Saturation field of competing exchange on a four-coordinated trigonal net, J = (1, −2)

Spins 1/2 sit on an infinite four-coordinated trigonal net. Its 3D cell has three sites (A1 to A3), and A2(−1,0,1) is A2 shifted by (−1,0,1) cells. Each cell's six bonds form two symmetry classes:
class 1, J₁ = 1: A1–A2(−1,0,1), A1–A3(−1,0,−1), A2–A3 (making chains)
class 2, J₂ = −2: A1–A2, A1–A3(0,1,0), A2–A3(0,1,−1) (making chains)
H = Σ J Sᵢ·Sⱼ − h Σ Sᶻᵢ counts each bond once, with ħ = 1. Bound h*, the least h at which the fully polarized state is a ground state.

Bounds are rounded outwards (lower ones down, upper ones up), and a tiny safety margin can shift even round values. Gaps come from the printed bounds.

Let p₁, p₂ average the singlet projector Π = 1/4 − S·S by class, and n average ν = 1/2 − Sᶻ. A cell's energy exceeds the polarized state's by −3p₁ + 6p₂ + 3hn. Since 0 ≤ Πᵢⱼ ≤ νᵢ + νⱼ, and the antiferromagnetic couplings sum to 2 at A1, h* ≤ 2.

Give a magnon, or one flipped spin, the amplitudes u = −4, −4, 5 on A1, A2, A3, changing sign with each step along the second axis. A bond's Π is then (Δu)²/2, and by class Σ(Δu)² is 2 × 9² = 162 and 2 × 1² = 2. So h* ≥ (162 − 2 × 2)/(2 × 57) = 79/57 > 1.385.

This optimized state lies below the polarized one for h under its entry, by interval arithmetic.
state | h* ≥
one magnon, with Bloch phases (120°, 120°, −60°) per cell | 1.819
A search for compact bound states of two, three or four magnons found none that beats one magnon.

Spread the coefficients of −3p₁ + 6p₂ + 3hn over a cluster to make an operator W, perhaps with added terms whose weights cancel over equivalent places. If W ≥ 0, then summing its symmetry copies shows that no state lies below the polarized one, so h* ≤ h. Here are five of 50 clusters tried with tuned weights, each the best trade-off of bound and simplicity in its size range:
I, A1 with two of its four neighbours and two further sites: A1, A2, A3(0,1,0), A3, A2(0,1,0)
II, an octagon: A1, A2, A3, A2(0,−1,1), A1(0,−1,1), A3(0,0,1), A2(0,0,1), A3(0,1,0)
III, a class-2 bond with its six neighbours and two further sites: A1, A2, A3(0,1,0), A3(0,1,−1), A3, A3(−1,0,−1), A1(1,0,−1), A2(−1,0,1), A1(0,0,−1), A2(0,0,1)
IV, an octagon with four of its 16 neighbours: A1, A2, A3, A2(0,−1,1), A1(0,−1,1), A3(0,0,1), A2(0,0,1), A3(0,1,0), A1(0,−1,0), A1(0,0,1), A3(0,1,−1), A2(0,−1,2)
V, an octagon with six of its 16 neighbours: A1, A2, A3, A2(0,−1,1), A1(0,−1,1), A3(0,0,1), A2(0,0,1), A3(0,1,0), A1(1,0,0), A1(1,0,1), A1(0,−1,0), A1(0,0,1), A3(0,1,−1), A2(0,−1,2)
The table has the best h at which a search by Newton's method certified each, to 0.001, with the number of free weights in brackets.
cluster | sites | equal weights | tuned weights | added pair terms | added three-site terms | gap relative to 1.819 | seconds
I | 5 | 2.178 | 2.001 (2) | none free | none free | 10% | 0.3
II | 8 | 3.071 | 2.001 (5) | 2.001 (11) | 2.001 (20) | 10% | 1
III | 10 | 2.969 | 2.001 (7) | 2.001 (25) | 2.001 (92) | 10% | 2
IV | 12 | 4.140 | 2.001 (9) | 2.001 (35) | not run | 10% | 7
V | 14 | 3.741 | 2.001 (11) | 1.820 (57) | not run | 0.055% | 31

At h = 2.01, number the sites of I from 1 to 5 and share out these weights evenly:
Π, class 1, total −3: −3 over 2–4, 3–5
Π, class 2, total 6: 6 over 1–2, 1–3
ν, total 6.03: 0 over 1; 3.03 over 2, 3; 3 over 4, 5
With 1 to 5 flipped spins, W's lowest levels are 0.0060, 0.20, 0.72, 3.3, 6.0. Interval Cholesky factorization proves W ≥ 0.0059 outside the polarized state, where it vanishes, so h* ≤ 2.01. The table's 2.001 comes from a separate certificate at that h, with the weights tuned to seven decimals.

The best upper bound is the table's entry for V with added pair terms, whose certificate isn't printed. So 1.819 ≤ h* ≤ 1.820. The two sides are only 0.001 apart.